Sharing the field among bonds: the XYZ model in a field on a graph of five sites and five bonds

Each site has a spin ½ with Pauli matrices X, Y, Z, and a string is a product of these. Enclose the lowest eigenvalue E₀ of
  (a) H = −3X₁X₂ + Y₁Y₂ + Z₁Z₂ − 4X₁X₃ + Y₁Y₃ − 3X₂X₃ − Y₂Y₃ − 2X₃X₄ − 2Y₃Y₄ − 2X₄X₅ − Y₄Y₅ − 4Z₁ − 8Z₂ − 4Z₃ − 8Z₄ − Z₅
  (b) H = −7X₁X₂ − 2Y₁Y₂ + 2Z₁Z₂ − 8X₁X₃ − 3Y₁Y₃ + Z₁Z₃ − 8X₂X₃ − 3Y₂Y₃ + Z₂Z₃ − 16X₃X₄ − 6Y₃Y₄ + 2Z₃Z₄ − 18X₄X₅ − 8Y₄Y₅ − 12Z₁ − 12Z₂ − 24Z₃ − 24Z₄ − 12Z₅
  (c) H = −10X₁X₂ − 5Y₁Y₂ − Z₁Z₂ − 7X₁X₃ − 2Y₁Y₃ + 2Z₁Z₃ − 7X₂X₃ − 2Y₂Y₃ + 2Z₂Z₃ − 10X₃X₄ − 5Y₃Y₄ − Z₃Z₄ − 7X₄X₅ − 2Y₄Y₅ + 2Z₄Z₅ − 12Z₁ − 12Z₂ − 18Z₃ − 12Z₄ − 6Z₅
  (d) H = −2X₁X₂ − Y₁Y₂ − 4X₁X₃ − 2Y₁Y₃ − 4X₂X₃ − 2Y₂Y₃ − 2X₃X₄ − Y₃Y₄ − 2X₄X₅ − Y₄Y₅ + Z₄Z₅ − 6Z₁ − 6Z₂ − Z₃ − 8Z₄ − 8Z₅

Bounds are rounded outwards (lower ones down, upper ones up). Percentages come from the rounded numbers as printed.

(a) Giving each term its own lowest eigenvalue, E₀ ≥ −46. On one bond, ZZ = q = ±1 is conserved, so YY = −qXX and the second Z is q times the first. That leaves two anticommuting strings, so xXX + yYY + zZZ with fields −b and −b′ has the lowest level qz − √((x − qy)² + (b + qb′)²), listed below for q = 1 and then −1. Each site's field may be divided among its bonds so as to raise the total. Split H into the left sides of
  −3X₁X₂ + Y₁Y₂ + Z₁Z₂ − Z₁ − 5Z₂ ≥ min(1 − √(4² + 6²), −1 − √(2² + 4²)) = 1 − 2√13
  −4X₁X₃ + Y₁Y₃ − 3Z₁ − 2Z₃ ≥ min(−√(5² + 5²), −√(3² + 1²)) = −5√2
  −3X₂X₃ − Y₂Y₃ − 3Z₂ − Z₃ ≥ min(−√(2² + 4²), −√(4² + 2²)) = −2√5
  −2X₃X₄ − 2Y₃Y₄ − Z₃ − 4Z₄ ≥ min(−√(0² + 5²), −√(4² + 3²)) = −5
  −2X₄X₅ − Y₄Y₅ − 4Z₄ − Z₅ ≥ min(−√(1² + 5²), −√(3² + 3²)) = −√26
So E₀ ≥ −4 − 5√2 − 2√5 − 2√13 − √26 ≥ −27.8534.

For an upper bound, take these blocks side by side (unnormalized, with Z = 1 on ↑):
  6|↑↑↑⟩ + |↑↓↓⟩ + 2|↓↑↓⟩ + |↓↓↑⟩ on sites 1, 2 and 3, with ⟨Z₁⟩ = ⟨Z₃⟩ = ⟨Z₁Z₂⟩ = 16/21, ⟨Z₂⟩ = 19/21, ⟨X₃⟩ = ⟨Y₃⟩ = 0, ⟨X₁X₂⟩ = ⟨X₂X₃⟩ = 8/21, ⟨X₁X₃⟩ = 13/21, ⟨Y₁Y₂⟩ = ⟨Y₂Y₃⟩ = −4/21, ⟨Y₁Y₃⟩ = −11/21
  |↑↑⟩ on sites 4 and 5, with ⟨X₄⟩ = ⟨Y₄⟩ = ⟨X₄X₅⟩ = ⟨Y₄Y₅⟩ = 0, ⟨Z₄⟩ = ⟨Z₅⟩ = 1
A term's mean is the product of its parts' means in the blocks. This gives ⟨H⟩ = −3·(8/21) − 4/21 + 16/21 − 4·(13/21) − 11/21 − 3·(8/21) + 4/21 − 4·(16/21) − 8·(19/21) − 4·(16/21) − 8 − 1 = −188/7 ≤ −26.8571.

Hence −27.8534 ≤ E₀ ≤ −26.8571, a gap of 3.7% of the trial energy's depth below the spectrum's mean (at 0). Numerically (uncertified) E₀ ≈ −27.1083, so the lower bound has 75% of the slack.

(b) Term by term, E₀ ≥ −169. Split H into the left sides of
  −7X₁X₂ − 2Y₁Y₂ + 2Z₁Z₂ − 6Z₁ − 6Z₂ ≥ min(2 − √(5² + 12²), −2 − √(9² + 0²)) = −11
  −8X₁X₃ − 3Y₁Y₃ + Z₁Z₃ − 6Z₁ − 6Z₃ ≥ min(1 − √(5² + 12²), −1 − √(11² + 0²)) = −12
  −8X₂X₃ − 3Y₂Y₃ + Z₂Z₃ − 6Z₂ − 6Z₃ ≥ −12
  −16X₃X₄ − 6Y₃Y₄ + 2Z₃Z₄ − 12Z₃ − 12Z₄ ≥ min(2 − √(10² + 24²), −2 − √(22² + 0²)) = −24
  −18X₄X₅ − 8Y₄Y₅ − 12Z₄ − 12Z₅ ≥ min(−√(10² + 24²), −√(26² + 0²)) = −26
So E₀ ≥ −85.

Both values of q tie on every bond, as these fields are tuned to make a product state exact. With ⟨Z⟩ = 2/3 and ⟨X⟩ = √5/3 on every site, ⟨H⟩ = −57·(5/9) + 6·(4/9) − 84·(2/3) = −85. The bounds meet, so E₀ = −85.

(c) Term by term, E₀ ≥ −125. Split H into the left sides of
  −10X₁X₂ − 5Y₁Y₂ − Z₁Z₂ − 6Z₁ − 6Z₂ ≥ min(−1 − √(5² + 12²), 1 − √(15² + 0²)) = −14
  −7X₁X₃ − 2Y₁Y₃ + 2Z₁Z₃ − 6Z₁ − 6Z₃ ≥ −11
  −7X₂X₃ − 2Y₂Y₃ + 2Z₂Z₃ − 6Z₂ − 6Z₃ ≥ −11
  −10X₃X₄ − 5Y₃Y₄ − Z₃Z₄ − 6Z₃ − 6Z₄ ≥ −14
  −7X₄X₅ − 2Y₄Y₅ + 2Z₄Z₅ − 6Z₄ − 6Z₅ ≥ −11
So E₀ ≥ −61.

With ⟨Z⟩ = 2/3 and ⟨X⟩ = √5/3 on every site, ⟨H⟩ = −41·(5/9) + 4·(4/9) − 60·(2/3) = −61. The bounds meet, so E₀ = −61.

(d) Term by term, E₀ ≥ −51. Split H into the left sides of
  −2X₁X₂ − Y₁Y₂ − (3/2)Z₁ − (3/2)Z₂ ≥ min(−√(1² + 3²), −√(3² + 0²)) = −√10
  −4X₁X₃ − 2Y₁Y₃ − (9/2)Z₁ − (1/2)Z₃ ≥ min(−√(2² + 5²), −√(6² + 4²)) = −2√13
  −4X₂X₃ − 2Y₂Y₃ − (9/2)Z₂ − (1/2)Z₃ ≥ −2√13
  −2X₃X₄ − Y₃Y₄ − (13/2)Z₄ ≥ min(−√(1² + (13/2)²), −√(3² + (13/2)²)) = −√205/2
  −2X₄X₅ − Y₄Y₅ + Z₄Z₅ − (3/2)Z₄ − 8Z₅ ≥ min(1 − √(1² + (19/2)²), −1 − √(3² + (13/2)²)) = 1 − √365/2
So E₀ ≥ 1 − √10 − 4√13 − √205/2 − √365/2 ≥ −33.2959.

For an upper bound, take these blocks side by side:
  6|↑↑↓⟩ + 3|↑↓↑⟩ + 3|↓↑↑⟩ + |↓↓↓⟩ on sites 1, 2 and 3, with ⟨Z₁⟩ = ⟨Z₂⟩ = 7/11, ⟨X₃⟩ = ⟨Y₃⟩ = 0, ⟨Z₃⟩ = −19/55, ⟨X₁X₂⟩ = ⟨Y₁Y₃⟩ = ⟨Y₂Y₃⟩ = 6/11, ⟨X₁X₃⟩ = ⟨X₂X₃⟩ = 42/55, ⟨Y₁Y₂⟩ = 6/55
  |↑↑⟩ on sites 4 and 5, with ⟨X₄⟩ = ⟨Y₄⟩ = ⟨X₄X₅⟩ = ⟨Y₄Y₅⟩ = 0, ⟨Z₄⟩ = ⟨Z₅⟩ = ⟨Z₄Z₅⟩ = 1
This gives ⟨H⟩ = −2·(6/11) − 6/55 − 4·(42/55) − 2·(6/11) − 4·(42/55) − 2·(6/11) + 1 − 6·(7/11) − 6·(7/11) + 19/55 − 8 − 8 = −1748/55 ≤ −31.7818.

Hence −33.2959 ≤ E₀ ≤ −31.7818, a gap of 4.8% of the trial energy's depth below the spectrum's mean (at 0). Numerically E₀ ≈ −32.2965, so the lower bound has 66% of the slack.